Free energy of the two-species Widom–Rowlinson gas on the kagome lattice

The infinite kagome lattice has sites A, B and C in each cell (x,y). The bonds are A–B, A–B(−1,0), A–C, A–C(0,−1), B–C, B–C(1,−1) and their translates, where a bare letter means cell 0. Each site is empty (0, with n = 0) or holds a particle a or b (n = 1). cᵢⱼ is 1 for two particles of different species and otherwise 0. The Boltzmann weight has a factor (1 − cᵢⱼ) for each bond and (1/2)^nᵢ for each site. Z sums these weights on a box of N sites with free boundaries. Bound p = lim (ln Z)/N, which is −βf per site.

Bounds are rounded outwards (lower ones down, upper ones up). Gaps and percentages come from the printed numbers.

Give the states 0, a, b independent probabilities (2/3, 1/3, 0) on every site, which breaks no exclusion. By Gibbs–Bogoliubov, p is at least any state's entropy plus its mean log weight, here 0.6365 + (1/3) ln(1/2), so p ≥ 0.4054.

Order the sites by y, then x, then letter, and write the weight as a product of one factor W per site, which depends on that site and on a few earlier ones, its shield. Summing over the last site turns its W into a number R(shield), and so on backwards, so each site multiplies Z by between min R and max R. Moving a positive factor from some sites in one W to their translates in another leaves p unchanged, and can make R more even. Each site is numbered 0, and its shield 1, 2, … is the first k of its list.
A: B(−1,0), C(0,−1), C(1,−1), C(−1,0), C(2,−1), C(−2,0), C(3,−1)
B: A, C(1,−1), C(2,−1), C(−1,0), C(3,−1), C(−2,0), C(4,−1)
C: B, A, C(−1,0), C(2,−1), C(−2,0), C(1,−1), C(3,−1)
Shield states are listed up to permuting the species. States that break an exclusion within the shield cannot occur, and are left out.

With nothing moved, only the sites that interact with site 0 matter.
A: With the exclusion already obeyed on 1–2, W = (1 − c₀₁)(1 − c₀₂) · (1/2)^n₀, so R(00) = 1 + 2×1/2 = 2, R(0a) = R(a0) = R(aa) = 1 + 1/2 = 3/2.
B: W = (1 − c₀₁)(1 − c₀₂) · (1/2)^n₀, so R(00) = 1 + 2×1/2 = 2, R(0a) = R(a0) = R(aa) = 1 + 1/2 = 3/2, R(ab) = 1.
C: With the exclusion already obeyed on 1–2, W = (1 − c₀₁)(1 − c₀₂) · (1/2)^n₀, so R(00) = 1 + 2×1/2 = 2, R(0a) = R(a0) = R(aa) = 1 + 1/2 = 3/2.
Hence 3/2 × 1 × 3/2 ≤ e^(3p) ≤ 2 × 2 × 2, and 0.270 ≤ p ≤ 0.694.

At k = 2, move factors from 1 of A to 0 of B; 2 of A to 0 of C; 1 of B to 0 of A; 2 of C to 0 of A; 1 of C to 0 of B; 1,2 of A to 0,2 of B and 1,2 of C to 0,1 of B.
A: With the exclusion already obeyed on 1–2, W = (1 − c₀₁)(1 − c₀₂) · (1/2)^n₀ · (5/4)^(−n₀ + n₁ − n₁n₂ + n₂) · (6/7)^n₀, so R(00) = 1 + 2×12/35 = 59/35, R(0a) = R(a0) = R(aa) = 5/4 + 3/7 = 47/28.
B: W = (1 − c₀₁)(1 − c₀₂) · (1/2)^n₀ · (4/5)^(2n₀ − n₀n₁ − n₀n₂) · (7/6)^n₁, so R(00) = 1 + 2×8/25 = 41/25, R(0a) = 1 + 2/5 = 7/5, R(a0) = 7/6 + 7/15 = 49/30, R(aa) = 7/6 + 7/12 = 7/4, R(ab) = 7/6.
C: With the exclusion already obeyed on 1–2, W = (1 − c₀₁)(1 − c₀₂) · (1/2)^n₀ · (4/5)^(n₀ − n₁ + n₁n₂ − n₂), so R(00) = 1 + 2×2/5 = 9/5, R(0a) = R(a0) = R(aa) = 5/4 + 1/2 = 7/4.
Hence 47/28 × 7/6 × 7/4 ≤ e^(3p) ≤ 59/35 × 7/4 × 9/5, and 0.410 ≤ p ≤ 0.557.

At k = 3, move factors from 1 of A to 0 of B; 2 of A to 0 of C; 2 of C to 0 of A; 1 of C to 0 of B; 1,2 of A to 0,2 of B; 1,2 of C to 0,1 of B and 1,2 of B to 0,3 of A.
A: With the exclusion already obeyed on 1–2, W = (1 − c₀₁)(1 − c₀₂) · (1/2)^n₀ · (13/10)^(n₁ − n₁n₂ + n₂) · (7/9)^n₀ · (5/7)^c₀₃, so R(000) = 1 + 2×7/18 = 16/9, R(00a) = 1 + 7/18 + 5/18 = 5/3, R(0ab) = R(a0b) = R(aab) = 13/10 + 13/36 = 299/180, and otherwise R = 65/36.
B: W = (1 − c₀₁)(1 − c₀₂) · (1/2)^n₀ · (10/13)^(n₀ − n₀n₂) · (7/9)^(n₀ − n₀n₁) · (7/5)^c₁₂, so R(000) = R(00a) = 1 + 2×35/117 = 187/117, R(0a0) = R(0aa) = R(0ab) = 1 + 7/18 = 25/18, R(a00) = R(a0a) = R(a0b) = 1 + 5/13 = 18/13, R(aa0) = R(aaa) = R(aab) = 1 + 1/2 = 3/2, R(ab0) = R(aba) = R(abb) = 7/5.
C: With the exclusion already obeyed on 1–2, W = (1 − c₀₁)(1 − c₀₂) · (1/2)^n₀ · (10/13)^n₀ · (9/7)^(n₁ − n₁n₂ + n₂), so R(000) = R(00a) = 1 + 2×5/13 = 23/13, and otherwise R = 162/91.
Hence 299/180 × 18/13 × 23/13 ≤ e^(3p) ≤ 65/36 × 187/117 × 162/91, and 0.467 ≤ p ≤ 0.546.

Next, arbitrary moved factors are optimized for each side separately, the lower one by a local search. The upper bound is then the Markov entropy decomposition, which replaces the entropy per site by that of a site given its shield. Gaps are relative to Δ ≈ 0.512, the midpoint of the best bounds.
k | shield states | p ≥ | p ≤ | gap/Δ | time
2 | 13 | 0.493 | 0.536 | 8.4% | 0.2 s
3 | 36 | 0.5096 | 0.5147 | 1.0% | 0.3 s
4 | 99 | 0.5108 | 0.5137 | 0.57% | 0.4 s
5 | 294 | 0.51181 | 0.51263 | 0.16% | 0.5 s
6 | 825 | 0.51212 | 0.51233 | 0.041% | 4 s
7 | 2,472 | 0.512203 | 0.512240 | 0.0072% | 8 s

Adding C(1,−1) for A, C(2,−1) for B and C(−1,0) for C at k = 3 divides the gap by 8.4, while adding C(−1,0) for A, C(−1,0) for B and C(2,−1) for C at k = 4 removes 43% of it. The Bethe approximation, 0.5070, lies 1.0% of Δ below the best lower bound. At k = 5, the upper bound is 0.694 with nothing moved, 0.5771 with one-site factors, 0.51385 with pairs, 0.51266 with triples and 0.51263 with four-site factors, as with all factors.

The local distribution that attains the k = 7 upper bound has, uncertified, ⟨nᵢ⟩ = 0.324, against 0.333 in the product state. With the weight (1/2)^(nᵢ) changed to w^(nᵢ), w = 25/51 gives p ≤ 0.505863 and w = 51/100 gives p ≤ 0.518676. As p is convex in ln w, with slope ⟨nᵢ⟩, chords to p ≥ 0.512203 prove 0.3201 ≤ ⟨nᵢ⟩ ≤ 0.3269, averaged over sites. For the entropy s = p − ⟨nᵢ⟩ ln(1/2) that means 0.7340 ≤ s ≤ 0.7389, out of ln 3 = 1.099.